Exactly solvable pieces for the mixed-spin (1/2, 1) Heisenberg model on the pendant-spin Cairo pentagonal lattice, J = (1/2, 1/4, −1, 1/2)

Spins 1/2 (A and B sites) and 1 (C and D sites) sit on the infinite Cairo pentagonal lattice with one extra site hanging from every site. Its 2D cell has twelve sites (A1, A2, B1 to B4, C1, C2, D1 to D4), and B3(1,0) is B3 shifted by (1,0) cells. Each cell's 16 bonds form four symmetry classes:
class 1, J₁ = 1/2: A1–B1, A1–B2, A1–B3(1,0), A1–B4, A2–B1(0,1), A2–B2(−1,1), A2–B3, A2–B4 (making a connected net)
class 2, J₂ = 1/4: B1–B3, B2–B4(0,−1) (making dimers)
class 3, J₃ = −1: A1–C1, A2–C2 (to the pendant sites, making dimers)
class 4, J₄ = 1/2: B1–D3, B2–D4, B3–D1, B4–D2 (to the pendant sites, making dimers)
H = Σ J Sᵢ·Sⱼ counts each bond once, with ħ = 1. Bound the ground-state energy per site, e.

Decimal bounds are rounded outwards (lower ones down, upper ones up). Gaps and percentages come from the printed numbers.

Let cₖ be the mean of ⟨S·S⟩ over class k. The classes have 2/3, 1/6, 1/6 and 1/3 bonds per site, so e = (1/3)c₁ + (1/24)c₂ − (1/6)c₃ + (1/6)c₄. An operator inequality on a small piece, averaged over its symmetry copies, constrains c₁, c₂, c₃ and c₄ in any state. Minimizing e under such constraints gives a lower bound. A piece's sites are numbered as listed, and a sum of spins shares its letter with its quantum number.

Single bonds allow −3/4 ≤ c₁, c₂ ≤ 1/4 for spins 1/2 and 1/2 and −1 ≤ c₃, c₄ ≤ 1/2 for spins 1/2 and 1, so e ≥ −17/32, with the optimum c = (−3/4, −3/4, 1/2, −1).

Stars.
(a) On the three-arm star {B1, A1, A2(0,−1), D3}, K = S₂+S₃+S₄ and T = S₁+K give S₁·K = (1/2)T(T+1) − (1/2)K(K+1) − 3/8, with minimum −3/2 at (K, T) = (2, 3/2) (next −1 at (1, 1/2), then 0 at (0, 1/2)). Its bonds 1–2, 1–3 (class 1) and 1–4 (class 4) give 2c₁ + c₄ ≥ −3/2, which the last optimum's −5/2 violates.
(b) On the four-arm star {B1, A1, B3, A2(0,−1), D3}, K = S₂+S₃+S₄+S₅ and T = S₁+K give S₁·K = (1/2)T(T+1) − (1/2)K(K+1) − 3/8, with minimum −7/4 at (K, T) = (5/2, 2) (next −5/4 at (3/2, 1), then −3/4 at (1/2, 0)). Its bonds 1–2, 1–4 (class 1), 1–3 (class 2) and 1–5 (class 4) give 2c₁ + c₂ + c₄ ≥ −7/4, which the last optimum's −13/4 violates.
By c₃ ≤ 1/2, (a) and (b), e = (1/6)(−c₃) + (1/8)(2c₁ + c₄) + (1/24)(2c₁ + c₂ + c₄) ≥ −1/12 − 3/16 − 7/96 = −11/32, now at c = (−3/8, −1/4, 1/2, −3/4).

Trial states give upper bounds.
Put B1, B2, B3 and B4 down and A1, A2, C1, C2, D1, D2, D3 and D4 up in every cell. Then 8 of 8, 0 of 2, 0 of 2 and 4 of 4 bonds are antiparallel, so c = (−1/4, 1/4, 1/2, −1/2) and e ≤ −23/96 < −0.2395.
On each antiparallel bond of class 4, with i up and j down, now apply exp(−2iθ SˣᵢSʸⱼ), and write s = sin θ, u = cos θ. These gates commute, and a partner of spin S shortens a site's mean spin by u^(2S). Summing 2S over a site's partners gives m = 0 (A1, A2, C1, C2), 2 (B1, B2, B3, B4) and 1 (D1, D2, D3, D4). With g = uᵐ⁻¹, a gated bond's ⟨S·S⟩ is multiplied by gᵢgⱼ + s(gᵢ + gⱼ), and any other's by u^(2S) for each partner that its ends don't share:
  c₁ = −(1/4)u²
  c₂ = (1/4)u⁴
  c₃ = 1/2
  c₄ = −(1/2)u − (1/2)s − (1/2)su
At s = 0.53, c ≈ (−0.1798, 0.1293, 0.5, −0.9137) and e ≤ −0.2901.
Or isolate the bonds {A1, C1} and {A2, C2} and the bonds {B1, D3}, {B2, D4}, {B3, D1} and {B4, D2}, repeated in every cell. Rotation-averaged ground states make all other bonds vanish. So e ≤ (−2 × 1/2 − 4 × 1/2)/12 = −1/4 = −0.25.

Each row keeps the pieces above it, except in the last column. Gaps run from the exact fractions above to the −0.2901 of the gated state, relative to its magnitude.
pieces added | inequalities kept for these pieces (the strongest for each left side) | e ≥ | gap | e ≥ from these and single bonds
single bonds | 8 | −0.5313 | 83% | −0.5313
stars | 12 | −0.3438 | 18% | −0.3438
Of the inequalities kept in all rows together, ten aren't printed above, as no bound in the table needs them.

So −0.3438 ≤ e ≤ −0.2901. The gated state leaves slack 0 in c₃ ≤ 1/2, 0.2267 in (a) and 0.6060 in (b). Multiplied by 1/6, 1/8 and 1/24, that is 0%, 53% and 47% of the gap of 0.0537. With e ≤ −0.2901, the inequalities above force c₁ ≤ −0.035; c₂ ≥ −0.680; c₃ ≥ 0.178; c₄ ≤ 0.430.

Varying J₂ alone needs no new inequality. The bound is then a broken line:
J₂ | optimal c | e ≥
0 to 1 | (−3/8, −1/4, 1/2, −3/4) | −1/3 − (1/24)J₂
1 to 2 | (−1/4, −3/4, 1/2, −1/2) | −1/4 − (1/8)J₂